Bounds on the charge dispersion of a superconducting island with Josephson energy −6 cos φ − 1.2 cos 3φ − 0.6 cos 6φ

A superconducting island has H = 4(n − g)² + V in units of its charging energy e²/2C, with V = −6 cos φ − 1.2 cos 3φ − 0.6 cos 6φ. The phase φ has period 2π, and n = −i d/dφ counts Cooper pairs, with no cut-off. The offset charge is g. Bound the charge dispersion, Δ, which is the ground energy at g = ½ minus that at g = 0.

Bounds, including derived ones, are rounded outwards (lower ones down, upper ones up). The relative width of Δ's interval comes from the printed numbers.

Gauging g away makes ψ periodic at g = 0 and antiperiodic at g = ½. Let E₀ be the lowest periodic level, and E₊ and E₋ the lowest even and odd antiperiodic ones, so that Δ = min(E₊, E₋) − E₀. In z = cos φ, V = −19.2z⁶ + 28.8z⁴ − 4.8z³ − 10.8z² − 2.4z + 0.6. Each of these states has the sign of a known function G, so μₜ = ∫zᵗ Gψ dφ are moments of a positive measure (Handy and Bessis). Write (H − E)Gh = GR, with primes for d/dz. Then ∫GRψ = 0 for h = zᵗ is their recursion, and their Hankel minors are nonnegative.
For E₀, with G = 1 and μ₀ = 1:
  R = (4z² − 4)h″ + 4zh′ + (−19.2z⁶ + 28.8z⁴ − 4.8z³ − 10.8z² − 2.4z + 0.6 − E)h
  −19.2μₜ₊₆ + 28.8μₜ₊₄ − 4.8μₜ₊₃ − 10.8μₜ₊₂ − 2.4μₜ₊₁ + [0.2(20t² + 3) − E]μₜ − 4t(t − 1)μₜ₋₂ = 0
  μ₆ = (3 − 5E − 12μ₁ − 54μ₂ − 24μ₃ + 144μ₄)/96
  μ₇ = (23μ₁ − 5Eμ₁ − 12μ₂ − 54μ₃ − 24μ₄ + 144μ₅)/96
  μ₈ = (−71 − 15E − 36μ₁ + 4μ₂ − 10Eμ₂ − 96μ₃ + 324μ₄ − 48μ₅)/192
  μ₄μ₆ − μ₅² = (3μ₄ − 5Eμ₄ − 12μ₁μ₄ − 54μ₂μ₄ − 24μ₃μ₄ + 144μ₄² − 96μ₅²)/96 ≥ 0
For E₊, with G = cos(φ/2) and μ₀ = 1:
  R = (4z² − 4)h″ + (8z − 4)h′ + (−19.2z⁶ + 28.8z⁴ − 4.8z³ − 10.8z² − 2.4z + 1.6 − E)h
  −19.2μₜ₊₆ + 28.8μₜ₊₄ − 4.8μₜ₊₃ − 10.8μₜ₊₂ − 2.4μₜ₊₁ + [0.8(5t² + 5t + 2) − E]μₜ − 4tμₜ₋₁ − 4t(t − 1)μₜ₋₂ = 0
  μ₆ = (8 − 5E − 12μ₁ − 54μ₂ − 24μ₃ + 144μ₄)/96
  μ₇ = (−20 + 48μ₁ − 5Eμ₁ − 12μ₂ − 54μ₃ − 24μ₄ + 144μ₅)/96
  μ₈ = (−56 − 15E − 116μ₁ + 94μ₂ − 10Eμ₂ − 96μ₃ + 324μ₄ − 48μ₅)/192
  μ₄μ₆ − μ₅² = (8μ₄ − 5Eμ₄ − 12μ₁μ₄ − 54μ₂μ₄ − 24μ₃μ₄ + 144μ₄² − 96μ₅²)/96 ≥ 0
For E₋, with G = sin(φ/2) and μ₀ = 1:
  R = (4z² − 4)h″ + (8z + 4)h′ + (−19.2z⁶ + 28.8z⁴ − 4.8z³ − 10.8z² − 2.4z + 1.6 − E)h
  −19.2μₜ₊₆ + 28.8μₜ₊₄ − 4.8μₜ₊₃ − 10.8μₜ₊₂ − 2.4μₜ₊₁ + [0.8(5t² + 5t + 2) − E]μₜ + 4tμₜ₋₁ − 4t(t − 1)μₜ₋₂ = 0
  μ₆ = (8 − 5E − 12μ₁ − 54μ₂ − 24μ₃ + 144μ₄)/96
  μ₇ = (20 + 48μ₁ − 5Eμ₁ − 12μ₂ − 54μ₃ − 24μ₄ + 144μ₅)/96
  μ₈ = (−56 − 15E + 44μ₁ + 94μ₂ − 10Eμ₂ − 96μ₃ + 324μ₄ − 48μ₅)/192
  μ₄μ₆ − μ₅² = (8μ₄ − 5Eμ₄ − 12μ₁μ₄ − 54μ₂μ₄ − 24μ₃μ₄ + 144μ₄² − 96μ₅²)/96 ≥ 0

An h with R > 0 contradicts this, and so excludes E. For G = 1 and E = −2,
  h = −z⁴ − 20z³ − 40z² − 100z − 92
  h′ = −4z³ − 60z² − 80z − 100
  h″ = −12z² − 120z − 80
  R = 19.2z¹⁰ + 384z⁹ + 739.2z⁸ + 1348.8z⁷ + 721.2z⁶ − 2469.6z⁵ − 1756.2z⁴ + 845.6z³ + 537.6z² + 40.8z + 80.8
R is positive for −1 < z < 1, with minimum 5.3 at z ≈ 0.829. Here h < 0, so the local energy E + R/h is below E, and E₀ < −2.
For G = cos(φ/2) and E = −2.892,
  h = z⁸ + 2z⁷ + 3z⁶ − 1.5z⁵ − 4.3z⁴ + 4.3z³ + 8.86z² + 20.48z + 34.11
  h′ = 8z⁷ + 14z⁶ + 18z⁵ − 7.5z⁴ − 17.2z³ + 12.9z² + 17.72z + 20.48
  h″ = 56z⁶ + 84z⁵ + 90z⁴ − 30z³ − 51.6z² + 25.8z + 17.72
  R = −19.2z¹⁴ − 38.4z¹³ − 28.8z¹² + 81.6z¹¹ + 148.56z¹⁰ − 164.16z⁹ − 31.46z⁸ + 185.248z⁷ − 132.868z⁶ − 83.562z⁵ + 84.7404z⁴ + 8.3396z³ − 10.30088z² − 0.10784z + 0.42212
R is positive for −1 < z < 1, with minimum 0.021 at z ≈ 0.833. As h > 0 too, the local energy E + R/h exceeds E, and E₊ > −2.892 (Barta).
The table has the best bounds found as more moments are used, each with an exactly checked h. Diagonalization guides the search for E.

moments up to | E₀ | E₊ | E₋ | Δ | seconds
z⁶ | [−7.9, 6.8] | [−6.9, 7.7] | [−6.9, 7.7] | ≤ 15.6 | 0.1
z⁸ | [−4.6, −1.7] | [−4.0, −1.8] | [0.3, 3.6] | ≤ 2.8 | 0.1
z¹⁰ | [−3.7, −2.2] | [−3.5, −2.2] | [2.0, 3.3] | ≤ 1.5 | 0.1
z¹² | [−3.12, −2.72] | [−2.97, −2.78] | [2.46, 2.82] | ≤ 0.34 | 0.2
z¹⁶ | [−2.9313, −2.9278] | [−2.8852, −2.8825] | [2.6656, 2.6678] | [0.0426, 0.0488] | 0.4
z²⁰ | [−2.929554, −2.929530] | [−2.8838706, −2.883860] | [2.666719, 2.666733] | [0.0456594, 0.0456940] | 0.5

The last interval for Δ has a width of 7.6×10⁻⁴ times its midpoint. At g = ½ the ground state is even about φ = 0 in this gauge, and the first excitation energy lies in [5.5505790, 5.5506036].

The same method gives Δ as the capacitance is scaled, with V and the unit of energy kept.

factor | Δ
0.5 | [0.4010341, 0.4010428]
1 | [0.0456594, 0.0456940]
2 | [0.0019362, 0.0019377]
3 | [0.000163186, 0.000163207]